Casimir bounds for a Heisenberg magnet in a field on the infinite edge-decorated honeycomb lattice

Site i has spin sᵢ and spin vector Sᵢ (ħ = 1), for which its name also stands. Letters name the sites of a cell, subscripts give the cell's coordinates, and H is the sum of h over all translations. Enclose the ground-state energy per cell, e₀, for
  (a) h = a₀₀·c₀₀ + a₀₀·d₀₀ + a₀₀·f₀₀ + b₀₀·c₀₀ + b₀₀·d₁₀ + b₀₀·f₀₁ − 3(a₀₀ᶻ + b₀₀ᶻ + c₀₀ᶻ + d₀₀ᶻ + f₀₀ᶻ), with spin 1 on site a; 3/2 on site b; 2 on sites c, d and f
  (b) h = 3a₀₀·c₀₀ + 3a₀₀·d₀₀ + 3a₀₀·f₀₀ + 2b₀₀·c₀₀ + 2b₀₀·d₁₀ + 2b₀₀·f₀₁ − 4(a₀₀ᶻ + b₀₀ᶻ + c₀₀ᶻ + d₀₀ᶻ + f₀₀ᶻ), with all spins 1/2

Bounds are rounded outwards (lower ones down, upper ones up). Percentages come from the rounded numbers as printed.

(a) Giving each term its own lowest eigenvalue, e₀ ≥ −48. Larger blocks can do better, and the addition of angular momenta solves some of them. Translates of a term count as the same term.

If the spins of two groups of sites add up to p ≥ q, the scalar product of their spin vectors is at least −q(p + 1). Two groups of sites whose spins add up to p and q have, at total spin S, a scalar product of at least [S(S+1) − p(p+1) − q(q+1)]/2. When a block's field μ equals one of its allowed values of S, S(S+1)/2 − μS is least there. Allowing single bonds to take shares of the field, write h as the sum of the left sides in
  3(−d₀₀ᶻ) ≥ −6
  (1/4)a₀₀·c₀₀ ≥ −(1/4)·1·3 = −3/4
  (3/4)[a₀₀·c₀₀ − 2(a₀₀ + c₀₀)ᶻ] ≥ (3/4)[(6 − 2 − 6)/2 − 4] = −15/4
  a₀₀·d₀₀ ≥ −1·3 = −3
  (1/4)a₀₀·f₀₀ ≥ −3/4
  (3/4)[a₀₀·f₀₀ − 2(a₀₀ + f₀₀)ᶻ] ≥ −15/4
  b₀₀·c₀₀ − (3/2)(b₀₀ + c₀₀)ᶻ ≥ (15/4 − 15/4 − 6)/2 − 9/4 = −21/4
  b₀₀·d₁₀ ≥ −(3/2)·3 = −9/2
  b₀₀·f₀₁ − (3/2)(b₀₀ + f₀₁)ᶻ ≥ −21/4
The shared terms add up: 1/4 + 3/4 = 1 for a₀₀·c₀₀, a₀₀·f₀₀; −(3/4)·2 − (3/4)·2 = −3 for a₀₀ᶻ; −(3/4)·2 − 1·(3/2) = −3 for c₀₀ᶻ, f₀₀ᶻ; −1·(3/2) − 1·(3/2) = −3 for b₀₀ᶻ. So e₀ ≥ −33.

Allowing stars (a site with some of its neighbours), write h as the sum of the left sides in
  (1/2)[a₀₀·c₀₀ − 2(a₀₀ + c₀₀)ᶻ] ≥ (1/2)[(6 − 2 − 6)/2 − 4] = −5/2
  (1/2)[a₀₀·d₀₀ − 2(a₀₀ + d₀₀)ᶻ] ≥ −5/2
  (1/2)[a₀₀·f₀₀ − 2(a₀₀ + f₀₀)ᶻ] ≥ −5/2
  (1/2)a₀₀·(c₀₀ + d₀₀ + f₀₀) ≥ −(1/2)·1·7 = −7/2
  (2/7)[b₀₀·(c₀₀ + d₁₀) − (7/2)(b₀₀ + c₀₀ + d₁₀)ᶻ] ≥ (2/7)[(63/4 − 15/4 − 20)/2 − 49/4] = −65/14
  (2/7)[b₀₀·(c₀₀ + f₀₁) − (7/2)(b₀₀ + c₀₀ + f₀₁)ᶻ] ≥ −65/14
  (2/7)[b₀₀·(d₁₀ + f₀₁) − (7/2)(b₀₀ + d₁₀ + f₀₁)ᶻ] ≥ −65/14
  (3/7)b₀₀·(c₀₀ + d₁₀ + f₀₁) ≥ −(3/7)·(3/2)·7 = −9/2
Here 1/2 + 1/2 = 1 for a₀₀·c₀₀, a₀₀·d₀₀, a₀₀·f₀₀; −(1/2)·2 − (1/2)·2 − (1/2)·2 = −3 for a₀₀ᶻ; −(1/2)·2 − (2/7)·(7/2) − (2/7)·(7/2) = −3 for c₀₀ᶻ, d₀₀ᶻ, f₀₀ᶻ; 2/7 + 2/7 + 3/7 = 1 for b₀₀·c₀₀, b₀₀·d₁₀, b₀₀·f₀₁; −(2/7)·(7/2) − (2/7)·(7/2) − (2/7)·(7/2) = −3 for b₀₀ᶻ. So e₀ ≥ −206/7 ≥ −29.4286.

For an upper bound, take the state, repeated in every cell, with
  c₀₀ + d₁₀ + f₀₁ (spin 6) and b₀₀ coupled to spin 9/2 up, with scalar product −21/2 and ⟨b₀₀ᶻ⟩ = −27/22, ⟨c₀₀ᶻ⟩ = ⟨d₁₀ᶻ⟩ = ⟨f₀₁ᶻ⟩ = 21/11
  a₀₀ᶻ = −1
In a group of sites at its largest spin p, Sᵢ acts as sᵢ/p times the group's spin, and an inner bond gives sᵢsⱼ. The moments follow from a rule: if spins p and q are coupled to total spin S with Sᶻ = S, the first has the mean z component [S(S+1) + p(p+1) − q(q+1)]/(2S + 2). A bond between separate factors of the state gives ⟨Sᵢᶻ⟩⟨Sⱼᶻ⟩. This gives ⟨h⟩ = (−1)·(21/11) + (−1)·(21/11) + (−1)·(21/11) − 7/2 − 7/2 − 7/2 − 3·(7/2) = −294/11 ≤ −26.7272.

Hence −29.4286 ≤ e₀ ≤ −26.7272, a gap of 10% of the trial energy's depth below the spectrum's mean (at 0).

(b) Term by term, e₀ ≥ −85/4.

Allowing single bonds to take shares of the field, write h as the sum of the left sides in
  −d₀₀ᶻ ≥ −1/2
  3(−f₀₀ᶻ) ≥ −3/2
  3[a₀₀·c₀₀ − (a₀₀ + c₀₀)ᶻ] ≥ 3[(2 − 2·(3/4))/2 − 1] = −9/4
  2a₀₀·d₀₀ ≥ −2·(1/2)·(3/2) = −3/2
  a₀₀·d₀₀ − (a₀₀ + d₀₀)ᶻ ≥ (2 − 2·(3/4))/2 − 1 = −3/4
  3a₀₀·f₀₀ ≥ −3·(1/2)·(3/2) = −9/4
  b₀₀·c₀₀ ≥ −(1/2)·(3/2) = −3/4
  b₀₀·c₀₀ − (b₀₀ + c₀₀)ᶻ ≥ −3/4
  2[b₀₀·d₁₀ − (b₀₀ + d₁₀)ᶻ] ≥ 2[(2 − 2·(3/4))/2 − 1] = −3/2
  b₀₀·f₀₁ ≥ −3/4
  b₀₀·f₀₁ − (b₀₀ + f₀₁)ᶻ ≥ −3/4
Here −1 − 1 − 2 = −4 for d₀₀ᶻ; −3 − 1 = −4 for f₀₀ᶻ, a₀₀ᶻ, c₀₀ᶻ; 2 + 1 = 3 for a₀₀·d₀₀; 1 + 1 = 2 for b₀₀·c₀₀, b₀₀·f₀₁; −1 − 2 − 1 = −4 for b₀₀ᶻ. So e₀ ≥ −53/4 = −13.25.

Allowing stars, write h as the sum of the left sides in
  (32/45)[a₀₀·c₀₀ − (a₀₀ + c₀₀)ᶻ] ≥ (32/45)[(2 − 2·(3/4))/2 − 1] = −8/15
  (8/9)[a₀₀·f₀₀ − (a₀₀ + f₀₀)ᶻ] ≥ (8/9)[(2 − 2·(3/4))/2 − 1] = −2/3
  (28/45)[b₀₀·c₀₀ − (b₀₀ + c₀₀)ᶻ] ≥ (28/45)[(2 − 2·(3/4))/2 − 1] = −7/15
  (4/3)[b₀₀·d₁₀ − (b₀₀ + d₁₀)ᶻ] ≥ (4/3)[(2 − 2·(3/4))/2 − 1] = −1
  (4/9)[b₀₀·f₀₁ − (b₀₀ + f₀₁)ᶻ] ≥ (4/9)[(2 − 2·(3/4))/2 − 1] = −1/3
  (8/9)[a₀₀·(c₀₀ + d₀₀) − (3/2)(a₀₀ + c₀₀ + d₀₀)ᶻ] ≥ (8/9)[(15/4 − 3/4 − 2)/2 − 9/4] = −14/9
  (32/45)[a₀₀·(d₀₀ + f₀₀) − (3/2)(a₀₀ + d₀₀ + f₀₀)ᶻ] ≥ (32/45)[(15/4 − 3/4 − 2)/2 − 9/4] = −56/45
  (7/5)a₀₀·(c₀₀ + d₀₀ + f₀₀) ≥ −(7/5)·(1/2)·(5/2) = −7/4
  (8/9)[b₀₀·(c₀₀ + f₀₁) − (3/2)(b₀₀ + c₀₀ + f₀₁)ᶻ] ≥ −14/9
  (8/45)[b₀₀·(d₁₀ + f₀₁) − (3/2)(b₀₀ + d₁₀ + f₀₁)ᶻ] ≥ (8/45)[(15/4 − 3/4 − 2)/2 − 9/4] = −14/45
  (22/45)b₀₀·(c₀₀ + d₁₀ + f₀₁) ≥ −(22/45)·(1/2)·(5/2) = −11/18
Here 32/45 + 8/9 + 7/5 = 3 for a₀₀·c₀₀; −32/45 − 8/9 − (8/9)·(3/2) − (32/45)·(3/2) = −4 for a₀₀ᶻ; −32/45 − 28/45 − (8/9)·(3/2) − (8/9)·(3/2) = −4 for c₀₀ᶻ; 8/9 + 32/45 + 7/5 = 3 for a₀₀·f₀₀, a₀₀·d₀₀; −8/9 − 4/9 − (32/45)·(3/2) − (8/9)·(3/2) − (8/45)·(3/2) = −4 for f₀₀ᶻ; 28/45 + 8/9 + 22/45 = 2 for b₀₀·c₀₀; −28/45 − 4/3 − 4/9 − (8/9)·(3/2) − (8/45)·(3/2) = −4 for b₀₀ᶻ; 4/3 + 8/45 + 22/45 = 2 for b₀₀·d₁₀; −4/3 − (8/9)·(3/2) − (32/45)·(3/2) − (8/45)·(3/2) = −4 for d₀₀ᶻ; 4/9 + 8/9 + 8/45 + 22/45 = 2 for b₀₀·f₀₁. So e₀ ≥ −361/36 ≥ −10.0278.

For an upper bound, take the state, repeated in every cell, with
  c₀₀ + d₀₀ + f₀₀ (spin 3/2) and a₀₀ coupled to spin 1 up, with scalar product −5/4 and ⟨a₀₀ᶻ⟩ = −1/4, ⟨c₀₀ᶻ⟩ = ⟨d₀₀ᶻ⟩ = ⟨f₀₀ᶻ⟩ = 5/12
  b₀₀ᶻ = 1/2
This gives ⟨h⟩ = 3·(−5/12) + 3·(−5/12) + 3·(−5/12) + 2·(1/2)·(5/12) + 2·(1/2)·(5/12) + 2·(1/2)·(5/12) − 4·(3/2) = −17/2 = −8.5.

Hence −10.0278 ≤ e₀ ≤ −8.5, a gap of 18% of the trial energy's depth below the spectrum's mean (at 0).